Two-dimensional H at the focus of a parabola and in an electric field of 0.04, odd in x: finding a lower bound with a short, complete proof

An electron moves in the xz plane at distance r from a nucleus of charge 1 fixed at the origin. An electric field of 0.04 is parallel to z. A hard wall confines it to r − z ≤ 10. E is the lowest level that is odd in x. In atomic units
  H = −∇²/2 + V, with V = z/25 − 1/r.
A large variational calculation gives E ≈ −0.221041 (computed). The task is to prove a lower bound without a basis set.

The configurations are |z| ≤ r with r − z ≤ 10. The lowest state is unique and has no nodes beyond those that its symmetry forces, so it is χ times a function of r and z, where χ = x. As ∇²χ = 0, ∇²(χf) = χΔf, where Δf = ∇²f + 2∇χ·∇f/χ. Then
  |∇r|² = 1, |∇z|² = 1, ∇r·∇z = z/r, Δr = 3/r, Δz = 0.

The local energy of φ = χ exp(−S) is
  W = Hφ/φ = V + ΔS/2 − |∇S|²/2.
For any state ψ of this form, integration by parts gives ⟨ψ|H − W|ψ⟩ = ∫|∇ψ − ψ∇φ/φ|²/2 ≥ 0, so E ≥ inf W (Barta's inequality). Here S must be finite inside the region. It may have cusps, but no kink across a line, which would add a delta function to W. To be checked by hand, the proof must be short, so allow at most 35 terms in the numerator of W minus a constant, as one fraction in r and z. Limits are for ε → 0⁺. Proved bounds are rounded outwards.

A beam search adds simple terms to S one at a time, within that limit, with constants sized from the variational calculation. At each step it keeps up to three forms of S, judged by their gap to the computed E and the length of the numerator, and in all it tries about 35. The steps below retrace the winning form, and show in hindsight that all but the last fall short of the final bound. Each new term is compared with others that are picked afterwards, from those that do clearly worse, or from the best few of those that are too long for the search.

Start with S = αr + βz + γ ln(10 − r + z), for which
  W = (3α − 2)/(2r) + z/25 − 3γ/(2r(10 − r + z)) − γ/(10 − r + z)² + γz/(r(10 − r + z)²) − (α − γ/(10 − r + z))²/2 − (β + γ/(10 − r + z))²/2 − z(α − γ/(10 − r + z))(β + γ/(10 − r + z))/r.
A search over simple configurations finds a few that bound inf W from above.
  At r = 1, z = 1 (along +z), W is W₁ = −α²/2 − αβ − β²/2 + 3α/2 − 3γ/20 − 24/25.
  At r = 4, z = −4 (along −z), W is W₂ = −α²/2 + αβ + αγ − β²/2 − βγ − γ²/2 + 3α/8 − 11γ/16 − 41/100.
So inf W ≤ 5W₁/11 + 6W₂/11 = −α²/2 + αβ/11 + 6αγ/11 − β²/2 − 6βγ/11 − 3γ²/11 + 39α/44 − 39γ/88 − 33/50, which is concave. Whatever the coefficients, that is at most −0.263.

Some candidates for a term δf, with all the coefficients optimized (computed):
  f | terms in the numerator | best δ | inf W
  rz | 20 | no gain (meaning under about 1% of what is left to gain)
  z/(5 + r) | 32 | −1.3 | −0.243
  (r − z)² | 21 | −0.010 | −0.235
  z/(5 + r)² | 41 | −3.7 | −0.249
The winning form has f = (r − z)², for which Δf = 10 − 10z/r, so that S = αr + βz + γ ln(10 − r + z) + δ(r − z)².
The optimum has α ≈ 0.591, β ≈ 0.198, γ ≈ −1.00 and δ ≈ −0.0105. To leave room to round the coefficients, aim for E ≥ −0.237. No short proof of that is found, so settle for E ≥ −0.24.

Round the coefficients to fractions one at a time, optimizing the rest again. Repeat with larger denominators, and keep the shortest proof found. With S = 3r/5 + z/5 − ln(10 − r + z) − (r − z)²/100,
  ∂S/∂r = 3/5 − (r − z)/50 + 1/(10 − r + z) = (350 − 40r + 40z + r² − 2rz + z²)/(50(10 − r + z))
  ∂S/∂z = 1/5 + (r − z)/50 − 1/(10 − r + z) = (50 − r² + 2rz − z²)/(50(10 − r + z))
  ΔS = 9/(5r) − 1/10 + z/(10r) + 3/(r(10 − r + z)) + 2/(10 − r + z)² − 2z/(r(10 − r + z)²)
Multiply W + 0.24 by D = 5000r(10 − r + z)², which is positive, one part at a time:
  D(V + 0.24) = −500000 + 220000r − 100000z − 29000r² + 54000rz − 5000z² + 1200r³ − 6400r²z + 5200rz² + 200r³z − 400r²z² + 200rz³
  DΔS/2 = 525000 − 117500r + 117500z + 9500r² − 19000rz + 9500z² − 250r³ + 750r²z − 750rz² + 250z³
  D|∇S|²/2 = r(350 − 40r + 40z + r² − 2rz + z²)² + 2z(350 − 40r + 40z + r² − 2rz + z²)(50 − r² + 2rz − z²) + r(50 − r² + 2rz − z²)²
    = 125000r + 35000z − 28000r² + 24000rz + 4000z² + 2200r³ − 5000r²z + 3400rz² − 600z³ − 80r⁴ + 320r³z − 480r²z² + 320rz³ − 80z⁴ + 2r⁵ − 10r⁴z + 20r³z² − 20r²z³ + 10rz⁴ − 2z⁵
  N = D(W + 0.24) = 25000 − 22500r − 17500z + 8500r² + 11000rz + 500z² − 1250r³ − 650r²z + 1050rz² + 850z³ + 80r⁴ − 120r³z + 80r²z² − 120rz³ + 80z⁴ − 2r⁵ + 10r⁴z − 20r³z² + 20r²z³ − 10rz⁴ + 2z⁵
Put r = 5 + v − 5w and z = −5 + v + 5w, with v ≥ 0 and 0 ≤ w ≤ 1. Then
  N = 5000wN₁
  N₁ = 15 − 80w − 8vw + 170w² + 4v²w − 140w³ + 40w⁴
    Its terms come closest to cancelling near v = 1, w = 1, so try simple squares, including some that are small there, and choose among them by linear programming:
    = 10(1 − 2w)²(1 − w)² + 4w(1 − v)² + 5(1 − 2w)²(1 − w) + w
In the final forms, every term is a product of squares and of factors that are nonnegative in the allowed ranges, so W ≥ −0.24 everywhere, and E ≥ −0.24.